A Schur complement for the Bose–Hubbard model on a tetrahedron

The bonds ⟨ij⟩ are 1–2, 1–3, 1–4, 2–3, 2–4, 3–4. N bosons have H = −Σ t(bᵢ†bⱼ + bⱼ†bᵢ) + Σ U nᵢ(nᵢ − 1)/2. Enclose the lowest eigenvalue E₀ for
  (a) N = 5; t = 1; U = 20
  (b) N = 5; t = 1; U = 4
  (c) N = 5; t = 1; U = 3

Bounds, including intermediate ones, are rounded outwards (lower ones down, upper ones up). Percentages come from the rounded numbers as printed.

(a) Use the symmetric wavefunction ψ of the N positions, labelled by the sites' occupations. A hop from a site with n bosons then carries a factor n. No off-diagonal element is positive, so by Perron–Frobenius some ground state is nonnegative and has every symmetry. Up to the site permutations (1 2 3 4) and (1 2), the amplitudes (with their weights) are ψ₁ on 5000 (4), ψ₂ on 4100 (60), ψ₃ on 3200 (120), ψ₄ on 3110 (240), ψ₅ on 2210 (360), ψ₆ on 2111 (240). The weight w counts the configurations that share an amplitude, times N!/Π nᵢ!. H is symmetric for the squared norm Σ wψ², and ⟨H⟩ = Σ wψ(Hψ)/Σ wψ². On the amplitudes, H acts as
  (Hψ)₁ = 200ψ₁ − 15ψ₂
  (Hψ)₂ = −ψ₁ + 118ψ₂ − 4ψ₃ − 8ψ₄
  (Hψ)₃ = −2ψ₂ + 77ψ₃ − 4ψ₄ − 6ψ₅
  (Hψ)₄ = −2ψ₂ − 2ψ₃ + 58ψ₄ − 6ψ₅ − 3ψ₆
  (Hψ)₅ = −2ψ₃ − 4ψ₄ + 35ψ₅ − 4ψ₆
  (Hψ)₆ = −3ψ₄ − 6ψ₅ + 14ψ₆

Single out ψ₆, which has the lowest diagonal entry. Call its index a, and write Hₐₖ for the coefficient of ψₖ in (Hψ)ₐ. The block Q of the other amplitudes has no positive off-diagonal element. So for any positive vector u, it exceeds the diagonal matrix of the ratios dₖ = (Qu)ₖ/uₖ by a sum of squares. Eliminating those amplitudes then proves H ≥ E, if E is below every dₖ and Σₖ HₐₖHₖₐ/(dₖ − E) ≤ Hₐₐ − E. With u = (1, …, 1) the ratios are 185, 105, 65, 48, 29, and E = 12.3 passes:
  9/(48 − 12.3) + 24/(29 − 12.3) ≤ 1.6893 ≤ 14 − 12.3 = 1.7.

With u = (1, 1, 1, 1, 2) the ratios are 185, 105, 59, 42, 32, and E = 12.46 passes:
  9/(42 − 12.46) + 24/(32 − 12.46) ≤ 1.5330 ≤ 14 − 12.46 = 1.54.

For an upper bound, ψ = (0, 0, 1, 3, 6, 29) has Hψ = (0, −28, 29, 49, 80, 361) and ⟨H⟩ = (3480 + 35280 + 172800 + 2512560)/(120 + 2160 + 12960 + 201840) = 7567/603 ≤ 12.5490. Second-order perturbation theory, Hₐₐ − Σₖ HₐₖHₖₐ/(Hₖₖ − Hₐₐ), gives 14 − 9/44 − 8/7 ≈ 12.653, provably too high.

Hence 12.46 ≤ E₀ ≤ 12.5490, a gap of 1.2% of the trial energy's depth below the best unsymmetrized configuration (at 20). Numerically (uncertified) E₀ ≈ 12.5385, so the lower bound has 88% of the slack.

(b) Now
  (Hψ)₁ = 40ψ₁ − 15ψ₂
  (Hψ)₂ = −ψ₁ + 22ψ₂ − 4ψ₃ − 8ψ₄
  (Hψ)₃ = −2ψ₂ + 13ψ₃ − 4ψ₄ − 6ψ₅
  (Hψ)₄ = −2ψ₂ − 2ψ₃ + 10ψ₄ − 6ψ₅ − 3ψ₆
  (Hψ)₅ = −2ψ₃ − 4ψ₄ + 3ψ₅ − 4ψ₆
  (Hψ)₆ = −3ψ₄ − 6ψ₅ − 2ψ₆

Single out ψ₆. With u = (1, …, 1) the ratios are 25, 9, 1, 0, −3, and E = −8.04 passes:
  9/(0 + 8.04) + 24/(−3 + 8.04) ≤ 5.8814 ≤ −2 + 8.04 = 6.04.

With u = (1, 2, 4, 5, 7) the ratios are 10, −13/2, −7/2, −4/5, −1, and E = −7.25 passes:
  9/(−4/5 + 7.25) + 24/(−1 + 7.25) ≤ 5.2354 ≤ −2 + 7.25 = 5.25.

For an upper bound, ψ = (1, 2, 3, 5, 7, 11) has Hψ = (10, −9, −27, −35, −49, −79) and ⟨H⟩ = (40 − 1080 − 9720 − 42000 − 123480 − 208560)/(4 + 240 + 1080 + 6000 + 17640 + 29040) ≤ −7.1253. Second-order perturbation theory gives −2 − 3/4 − 24/5 = −7.55, provably too low.

Hence −7.25 ≤ E₀ ≤ −7.1253, a gap of 1.1% of the trial energy's depth below the best unsymmetrized configuration (at 4). Numerically E₀ ≈ −7.1304, so the lower bound has 96% of the slack.

(c) Now
  (Hψ)₁ = 30ψ₁ − 15ψ₂
  (Hψ)₂ = −ψ₁ + 16ψ₂ − 4ψ₃ − 8ψ₄
  (Hψ)₃ = −2ψ₂ + 9ψ₃ − 4ψ₄ − 6ψ₅
  (Hψ)₄ = −2ψ₂ − 2ψ₃ + 7ψ₄ − 6ψ₅ − 3ψ₆
  (Hψ)₅ = −2ψ₃ − 4ψ₄ + ψ₅ − 4ψ₆
  (Hψ)₆ = −3ψ₄ − 6ψ₅ − 3ψ₆

Single out ψ₆. With u = (1, …, 1) the ratios are 15, 3, −3, −3, −5, and E = −9.63 passes:
  9/(−3 + 9.63) + 24/(−5 + 9.63) ≤ 6.5411 ≤ −3 + 9.63 = 6.63.

With u = (1, 2, 3, 4, 5) the ratios are 0, −13/2, −23/3, −3, −17/5, and E = −8.9 passes:
  9/(−3 + 8.9) + 24/(−17/5 + 8.9) ≤ 5.8891 ≤ −3 + 8.9 = 5.9.

For an upper bound, ψ = (1, 3, 4, 6, 8, 11) has Hψ = (−15, −17, −42, −53, −68, −99) and ⟨H⟩ = (−60 − 3060 − 20160 − 76320 − 195840 − 261360)/(4 + 540 + 1920 + 8640 + 23040 + 29040) ≤ −8.8123. Second-order perturbation theory gives −3 − 9/10 − 6 = −9.9, provably too low.

Hence −8.9 ≤ E₀ ≤ −8.8123, a gap of 0.74% of the trial energy's depth below the best unsymmetrized configuration (at 3). Numerically E₀ ≈ −8.8225, so the lower bound has 88% of the slack.